A local average in the three-level solid-on-solid model on the martini lattice

The infinite martini lattice has sites A, B, C and D in each cell (x,y). The bonds are A–B, A–C, A–D(0,−1), B–C, B–D(−1,0), C–D and their translates, where a bare letter means cell 0. Each site has a height h = 0 to 2, with steps gᵢⱼ = |hᵢ − hⱼ|, and eᵢ is 1 at either wall (h = 0 or 2) and 0 between them. The Boltzmann weight has a factor (2/3)^gᵢⱼ for each bond and (3/4)^eᵢ for each site. Bound ⟨eᵢ⟩ on site A, averaged over the lattice's symmetries, in any periodic Gibbs state.

Bounds are rounded outwards (lower ones down, upper ones up), and the gaps between them come from the printed numbers.

Averaging over lattice symmetries and reflecting the heights keeps a state Gibbs. In a Gibbs state any finite set of free sites has Boltzmann probabilities given its boundary (the Dobrushin–Lanford–Ruelle equations), but the boundary's distribution is unknown. So any quantity's average lies between its least and greatest conditional mean, and terms that average to zero by symmetry may be added to it first. The tables give these conditional means, with one boundary state for each distinct row of means, and in each ⟨X⟩ is the wanted average.

Let site 0 = A be free, with the boundary 1 = B, 2 = C, 3 = D(0,−1). Take X = e₀, Y = (e₁ + e₂)/2, V = (g₀₁ + g₀₂)/2 and W = g₁₂. By symmetry ⟨X⟩ = ⟨Y⟩ and ⟨V⟩ = ⟨W⟩.
boundary | odds 0:1:2 | X | Y | V | W | X + (1/3)(X − Y) − (1/16)(V − W) | X + (5/11)(X − Y) − (1/118)(V − W)
000 | 729:288:64 | 0.7336 | 1 | 0.3848 | 0 | 0.621 | 0.609
001 | 81:72:16 | 97/169 | 1 | 8/13 | 0 | 0.393 | 0.375
002 | 9:8:4 | 13/21 | 1 | 16/21 | 0 | 0.444 | 0.439
010 | 81:72:16 | 97/169 | 1/2 | 201/338 | 1 | 0.624 | 0.61102
011 | 9:18:4 | 13/31 | 1/2 | 39/62 | 1 | 0.416 | 0.386
012 | 1:2:1 | 1/2 | 1/2 | 3/4 | 1 | 0.516 | 0.502
020 | 9:8:4 | 13/21 | 1 | 1 | 2 | 0.555 | 0.454
021 | 1:2:1 | 1/2 | 1 | 1 | 2 | 0.396 | 0.281
110 | 9:18:4 | 13/31 | 0 | 13/31 | 0 | 0.533 | 0.606
111 | 2:9:2 | 4/13 | 0 | 4/13 | 0 | 61/156 | 0.445
X + (1/3)(X − Y) − (1/16)(V − W) is least at 111, so ⟨X⟩ ≥ 61/156. X + (5/11)(X − Y) − (1/118)(V − W) is greatest at 010, so ⟨X⟩ ≤ 0.6111.

Let sites 0 = D(0,−1) and 1 = A be free, with the boundary 2 = B(1,−1), 3 = C(0,−1), 4 = B, 5 = C. Take X = e₁, Y = (e₄ + e₅)/2 and V = (e₂ + e₃)/2. By symmetry ⟨X⟩ = ⟨Y⟩ and ⟨X⟩ = ⟨V⟩.
boundary | X | Y | V | X + (12/47)(X − Y) + (1/34)(X − V) | X + (3/7)(X − Y) + (1/19)(X − V)
0000 | 0.6719 | 1 | 1 | 0.578 | 0.5140
0001 | 109/213 | 1/2 | 1 | 0.500 | 0.491
0002 | 0.576 | 1 | 1 | 0.455 | 0.372
0011 | 0.3765 | 0 | 1 | 0.454 | 0.505
0012 | 107/224 | 1/2 | 1 | 0.457 | 0.441
0022 | 0.617 | 1 | 1 | 0.508 | 0.433
0100 | 0.6417 | 1 | 1/2 | 0.554 | 0.496
0101 | 233/481 | 1/2 | 1/2 | 0.480 | 0.477
0102 | 313/561 | 1 | 1/2 | 0.447 | 0.372
0111 | 313/871 | 0 | 1/2 | 0.447 | 0.506
0112 | 0.469 | 1/2 | 1/2 | 0.460 | 0.454
0122 | 449/728 | 1 | 1/2 | 0.522 | 0.459
0200 | 0.639 | 1 | 1 | 0.536 | 0.465
0201 | 91/187 | 1/2 | 1 | 0.468 | 0.454
0202 | 21/37 | 1 | 1 | 0.444 | 0.359
0211 | 7/19 | 0 | 1 | 0.444 | 0.493
1100 | 0.616 | 1 | 0 | 0.536 | 0.484
1101 | 31/67 | 1/2 | 0 | 0.467 | 0.471
1102 | 31/57 | 1 | 0 | 0.44339 | 0.377
1111 | 62/179 | 0 | 0 | 0.445 | 0.513
X + (12/47)(X − Y) + (1/34)(X − V) is least at 1102, so ⟨X⟩ ≥ 0.4433. X + (3/7)(X − Y) + (1/19)(X − V) is greatest at 0000, so ⟨X⟩ ≤ 0.5140.

Let sites 0 = D(−1,0), 1 = A and 2 = B be free, with the boundary 3 = A(−1,1), 4 = C(−1,0), 5 = C, 6 = D(0,−1). Take X = e₁, Y = e₂, V = e₅ and W = (e₂ + e₃ + e₄ + e₅)/4. By symmetry ⟨Y⟩ = ⟨V⟩, ⟨X⟩ = ⟨Y⟩ and ⟨X⟩ = ⟨W⟩.
boundary | X | Y | V | W | X + (1/7)(Y − V) − (6/5)(X − Y) + (1/21)(X − W) | X + (6/43)(Y − V) − (33/23)(X − Y) + (12/79)(X − W)
0000 | 0.65869 | 0.60884 | 1 | 0.90221 | 0.531 | 0.4956
0001 | 0.5000 | 0.5795 | 1 | 0.8949 | 0.517 | 0.495
0002 | 0.569 | 0.579 | 1 | 0.895 | 0.505 | 0.475
0010 | 0.475 | 0.436 | 0 | 0.609 | 0.484 | 0.460
0011 | 0.3544 | 0.4186 | 0 | 0.6047 | 0.479 | 0.467
0012 | 0.468 | 0.429 | 0 | 0.607 | 0.476 | 0.451
0020 | 0.5649 | 0.5455 | 1 | 0.8864 | 0.4614 | 0.425
0021 | 0.489 | 0.540 | 1 | 0.885 | 0.466 | 0.438
0022 | 0.6441 | 0.5636 | 1 | 0.8909 | 0.473 | 0.430
0100 | 0.6526 | 0.5795 | 1 | 0.6449 | 0.505 | 0.490
0101 | 0.4946 | 0.5513 | 1 | 0.6378 | 0.492 | 0.492
0102 | 0.5657 | 0.5522 | 1 | 0.6380 | 0.482 | 0.473
0110 | 0.471 | 0.416 | 0 | 0.354 | 0.470 | 0.468
0111 | 0.352 | 313/781 | 0 | 0.350 | 0.468 | 0.478
0112 | 0.468 | 0.413 | 0 | 0.353 | 0.466 | 0.464
0120 | 0.564 | 0.537 | 1 | 0.634 | 0.462 | 0.450
0121 | 0.4897 | 0.5334 | 1 | 0.6333 | 0.469 | 0.465
0122 | 0.6461 | 0.5589 | 1 | 0.6397 | 0.479 | 0.460
0200 | 0.651 | 0.579 | 1 | 0.895 | 0.493 | 0.452
0201 | 0.494 | 0.552 | 1 | 0.888 | 0.481 | 0.455
0202 | 0.5660 | 0.5544 | 1 | 0.8886 | 0.473 | 0.438
0210 | 0.4705 | 0.4240 | 0 | 0.6060 | 0.469 | 0.442
0211 | 187/529 | 217/529 | 0 | 0.603 | 0.468 | 0.454
1100 | 0.6475 | 0.5555 | 1 | 0.3889 | 0.486 | 0.493
1101 | 0.4903 | 233/441 | 1 | 337/882 | 0.474 | 0.4955
1102 | 0.563 | 217/409 | 1 | 313/818 | 0.466 | 0.478
1110 | 0.468 | 313/781 | 0 | 0.100 | 0.462 | 0.483
1111 | 0.35093 | 0.38719 | 0 | 0.09680 | 0.462 | 0.49558
X + (1/7)(Y − V) − (6/5)(X − Y) + (1/21)(X − W) is least at 0020, so ⟨X⟩ ≥ 0.4614. X + (6/43)(Y − V) − (33/23)(X − Y) + (12/79)(X − W) is greatest at 0000, so ⟨X⟩ ≤ 0.4956.

Using every such identity gives a linear program for the boundary states' probabilities. Each row below adds one set of free sites, which replaces any that it contains. Gaps are relative to |⟨eᵢ⟩ − 2/3|, the distance from random states, which is 0.192 at the last row's midpoint.
region added | unknowns | ⟨eᵢ⟩ ≥ | ⟨eᵢ⟩ ≤ | gap | time
each single site | 16 | 0.446 | 0.512 | 34% | 0.01 s
A, B | 16 | 0.462 | 0.490 | 15% | <0.01 s
D(0,−1), A | 35 | 0.464 | 0.489 | 13% | <0.01 s
A, B, C | 31 | 0.467 | 0.489 | 11% | <0.01 s
D(−1,0), A, B | 47 | 0.4712 | 0.4775 | 3.3% | 0.01 s
D(−1,0), A, B, C | 25 | 0.4719 | 0.4775 | 2.9% | <0.01 s
D(0,−1), A(1,−1), B(1,−1), A, B | 95 | 0.4719 | 0.4772 | 2.8% | 0.08 s
D(0,−1), A(1,−1), B(1,−1), A, B, C | 122 | 0.47404 | 0.47464 | 0.31% | 0.4 s
D(0,−1), A(1,−1), B(1,−1), C(1,−1), A, B, C | 70 | 0.47405 | 0.47464 | 0.31% | 0.6 s

In row 6, the range is [0.4447, 0.5250] from one region and its own symmetries alone, [0.4709, 0.4815] with identities between single sites and [0.4719, 0.4775] with those between pairs. With the weight (2/3)^(gᵢⱼ) changed to w^(gᵢⱼ), row 6 gives [0.1521, 0.2825] at w = 1/3, [0.3502, 0.3884] at w = 1/2, [0.5332, 0.5338] at w = 4/5 and [0.5607, 0.5609] at w = 7/8.